Temple's inequality for a cosh-type well on the line

(a) A particle on the line has H = −d²/dx² + V with V = 4 cosh²x − 4 sech⁴x (ħ²/2m = 1). E₀ is its lowest energy. Enclose E₀ from the mean and variance of H in simple states, with a proved bound on the next level.
(b) As in (a), with V = 4 cosh²x − 8 sech⁴x.

Bounds are rounded outwards (lower ones down, upper ones up), and energy variances are rounded up. Gaps and percentages come from the rounded numbers as printed.

(a) The ground state has no node, so work among even states. Put y = sech²x ∈ (0, 1], so that y′ = −2y tanh x, tanh²x = 1 − y and V = 4/y − 4y².

Let E₁ be the next level in this sector. The Pöschl–Teller potential V₀ = −20y has levels eₙ = −(4 − 2n)² for n < 2, and a continuum from 0. Since
  y(V − V₀ − 17) = 4 − 17y + 20y² − 4y³ = (y − 1/2)²(16 − 4y) ≥ 0
min–max gives E₁ ≥ −4 + 17 = 13.

If E₁ ≥ ρ, then (H − E₀)(H − ρ) ≥ 0, so a state of mean energy η < ρ and variance σ² gives Temple's bounds η − σ²/(ρ − η) ≤ E₀ ≤ η. Take ρ = 13.

For ψ = φ = (sech x)^(7/2), (H + 49/4)ψ = (4/y + 63y/4 − 4y²)φ. Averaging over the normalized φ², ⟨yⁿ⁺¹⟩/⟨yⁿ⟩ = (2n + 7)/(2(n + 4)), so ⟨1/y²⟩ = 8/5, ⟨1/y⟩ = 6/5, ⟨y⟩ = 7/8, ⟨y²⟩ = 63/80, ⟨y³⟩ = 231/320 and ⟨y⁴⟩ = 429/640. Then
  (ψ, (H + 49/4)ψ) = ⟨4/y + 63y/4 − 4y²⟩ = 24/5 + 441/32 − 63/20 = 2469/160
  ‖(H + 49/4)ψ‖² = ⟨16/y² + 126 − 32y + 3969y²/16 − 126y³ + 16y⁴⟩ = 128/5 + 126 − 28 + 250047/1280 − 14553/160 + 429/40 = 305559/1280
so η = −49/4 + 2469/160 = 509/160 and σ² = 305559/1280 − (2469/160)² < 0.595. Thus E₀ ≥ 509/160 − 0.595/(13 − 509/160) > 3.120.

So 3.120 ≤ E₀ ≤ 3.182, a gap of 2.0% of the zero-point energy. Numerically (uncertified) E₀ ≈ 3.1633. On the same scale the lower bound misses it by 1.4%, and the upper by 0.59%. Weinstein's η − σ, which is first order in σ, gives only E₀ ≥ 2.409 for this state.

(b) Put y = sech²x ∈ (0, 1], so that y′ = −2y tanh x, tanh²x = 1 − y and V = 4/y − 8y².

The Pöschl–Teller potential V₀ = −20y has levels eₙ = −(4 − 2n)² for n < 2, and a continuum from 0. Since
  y(V − V₀ − 125/8) = 4 − 125y/8 + 20y² − 8y³ = (y − 5/8)²(10 − 8y) + 3/32 ≥ 0
min–max gives E₁ ≥ −4 + 125/8 = 93/8.

Take ρ = 93/8.

For ψ = φ = sech⁴x, (H + 16)ψ = (4/y + 20y − 8y²)φ. Averaging over the normalized φ², ⟨yⁿ⁺¹⟩/⟨yⁿ⟩ = 2(n + 4)/(2n + 9), so ⟨1/y²⟩ = 35/24, ⟨1/y⟩ = 7/6, ⟨y⟩ = 8/9, ⟨y²⟩ = 80/99, ⟨y³⟩ = 320/429 and ⟨y⁴⟩ = 896/1287. Then
  (ψ, (H + 16)ψ) = ⟨4/y + 20y − 8y²⟩ = 14/3 + 160/9 − 640/99 = 1582/99
  ‖(H + 16)ψ‖² = ⟨16/y² + 160 − 64y + 400y² − 320y³ + 64y⁴⟩ = 70/3 + 160 − 512/9 + 32000/99 − 102400/429 + 57344/1287 = 3322/13
so η = −16 + 1582/99 = −2/99 and σ² = 3322/13 − (1582/99)² < 0.185. Thus E₀ ≥ −2/99 − 0.185/(93/8 + 2/99) > −0.0361.

So −0.0361 ≤ E₀ ≤ −0.0202, a gap of 0.40% of the zero-point energy (3.97). Numerically (uncertified) E₀ ≈ −0.02619. On the same scale the lower bound misses it by 0.25%, and the upper by 0.15%. Weinstein's η − σ, which is first order in σ, gives only E₀ ≥ −0.4504 for this state.